Two-sided bounds on the ionization energies of trans-HNAsH

HNAsH is a chain H–N–As–H′ with dihedral angle τ (0° is cis), with z pointing from N to As and H in the yz plane on the +y side. It has N–H = 1.03 Å, N–As = 1.72 Å, As–H′ = 1.55 Å, ∠HNAs = 107°, ∠H′AsN = 97° and τ = 180°. Ĥ is the Coulomb Hamiltonian of 8 electrons (34 more are frozen) in 8 orbitals: 14a′² 15a′² 5a″² 16a′² of Hartree–Fock (RHF) in cc-pVDZ, and the 4 virtual combinations closest to the STO-3G space. Its rounded integrals define a finite-basis problem, not the continuum one. Energies are in eV, with totals counted from E(RHF) = −2289.719 Eh. The Fock levels are 14a′ −15.09 (55% on N), 15a′ −13.72 (41% on N), 5a″ −10.57 (57% on N), 16a′ −10.16 (50% on As), 6a″ 3.08 (57% on As), 17a′ 9.18 (59% on As), 18a′ 11.97 (52% on As) and 19a′ 16.46 (52% on H). Percentages are uncertified weights of orbitals on atoms and, below, of vectors in excitations i → a of the RHF determinant (only the largest are listed).

ψ is the lowest of 924 ¹A′ states (in Cs). Bound the vertical ionization energies I₁ ≤ I₂ ≤ …, counted within each symmetry, to ²A′ and ²A″ states of HNAsH⁺ in the same orbitals, with trial spaces of up to n + 1 holes and n particles (1h, 2h1p, …) and sharp floors under higher levels. Bounds are rounded outwards. Widths are taken from the printed bounds; other table entries, intermediate steps and diagnostics use unrounded values.

As exceptions, the intervals for I + ε and comparisons between bounds come from the printed numbers. In the tables, the Ritz value θ₁ is an upper bound, and so is rounded up.

A converged Temple bound fixes ψ's energy at −2.2855. Counted from there, Ritz values θ_j are upper bounds on I_j. Let W be the Gram matrix of their residuals, with W₁₁ = σ₁². Let β_m be level m + 1, rounded down after an untimed diagonalization and proved by a Cholesky factorization, so that I_(m+1) ≥ β_m. If θ_m < β_m, the eigenvalues of the m×m matrix θ_j δ_jk − W_jk/√((β_m − θ_j)(β_m − θ_k)) are lower bounds on I₁ to I_m (Lehmann; Temple for m = 1).

²A′ has 1204 states, beginning with 85% 16a′ hole, 55% 15a′ hole, 72% 5a″ 16a′ → 6a″ and 64% 14a′ hole, and β₁ = 12.37, β₂ = 14.13 and β₃ = 14.62. The bare 16a′ hole has θ = 10.161 + 2.286, and 34% of its variance is from 2h1p terms; its largest part is 15% 5a″² 16a′ → 6a″². At 4h3p, θ₁ = 9.420, θ₂ = 12.432, W₁₁ = 2.584, W₂₂ = 2.947 and |W₁₂| = 1.482. Temple gives I₁ ≥ 9.420 − 2.584/(12.37 − 9.420) ≈ 8.54. For m = 2 the diagonal is 9.420 − 2.584/4.710 = 8.87 and 12.432 − 2.947/1.698 = 10.70, and the coupling 1.482/√(4.710×1.698) = 0.524, so I₁ ≥ 8.73 and I₂ ≥ 10.83.
space | size | ms | θ₁ | σ₁ | I₁ ≥ (m = 1) | I₁ ≥ (m = 2) | I₁ ≥ (m = 3) | I₂ without β₁
1h | 3 | 6 | 12.45 | 9.43 | – | – | – | ≤ 16.01
2h1p | 39 | 8 | 10.76 | 6.31 | −13.94 | −245 | – | [−0.12, 13.95]
3h2p | 215 | 9 | 9.61 | 3.29 | 5.69 | 3.47 | −122 | [7.80, 12.69]
4h3p | 602 | 34 | 9.43 | 1.61 | 8.54 | 8.73 | 8.72 | [10.83, 12.44]
5h4p | 989 | 150 | 9.378 | 0.520 | 9.286 | 9.319 | 9.325 | [12.25, 12.38]
6h5p | 1165 | 310 | 9.3738 | 0.149 | 9.3663 | 9.3690 | 9.3694 | [12.364, 12.377]
At 5h4p, m = 3 is 1.7 times as tight as Temple. At 3h2p, m = 3 is 34 times looser than Temple.

²A″ has 1148 states, beginning with 90% 5a″ hole, 80% 16a′² → 6a″, 76% 15a′ 16a′ → 6a″ and 76% 5a″² → 6a″, and β₁ = 13.72, β₂ = 16.48 and β₃ = 16.97. The bare 5a″ hole has θ = 10.566 + 2.286, and 29% of its variance is from 2h1p terms; its largest part is 12% 14a′² 5a″ → 19a′². At 3h2p, Temple gives I₁ ≥ 10.879 − 2.463²/(13.72 − 10.879) ≈ 8.74.
space | size | ms | θ₁ | σ₁ | I₁ ≥ (m = 1) | I₁ ≥ (m = 2) | I₁ ≥ (m = 3)
1h | 1 | 4 | 12.86 | 7.81 | −57.41 | – | –
2h1p | 29 | 7 | 11.81 | 5.77 | −5.60 | −22.90 | –
3h2p | 197 | 11 | 10.88 | 2.46 | 8.74 | 4.83 | –
4h3p | 574 | 38 | 10.78 | 1.10 | 10.35 | 10.55 | 10.56
5h4p | 951 | 120 | 10.753 | 0.370 | 10.706 | 10.728 | 10.730
6h5p | 1119 | 250 | 10.7512 | 0.0904 | 10.7483 | 10.7497 | 10.7498
At 6h5p, m = 3 is 2.1 times as tight as Temple. At 3h2p, m = 2 is 2.8 times looser than Temple.

The best bounds, including those from β, compare with Koopmans' theorem (ε is the Fock level, as rounded) as follows, for the distinct tabulated levels enclosed to within 2 eV:
state | largest part | I | width/I | Koopmans' −ε | I + ε
1 ²A′ | 85% 16a′ hole | [9.3694, 9.3738] | 0.047% | 10.16 | [−0.7906, −0.7862]
1 ²A″ | 90% 5a″ hole | [10.7498, 10.7512] | 0.013% | 10.57 | [0.1798, 0.1812]
2 ²A′ | 55% 15a′ hole | [12.37, 12.377] | 0.057% | 13.72 | [−1.350, −1.343]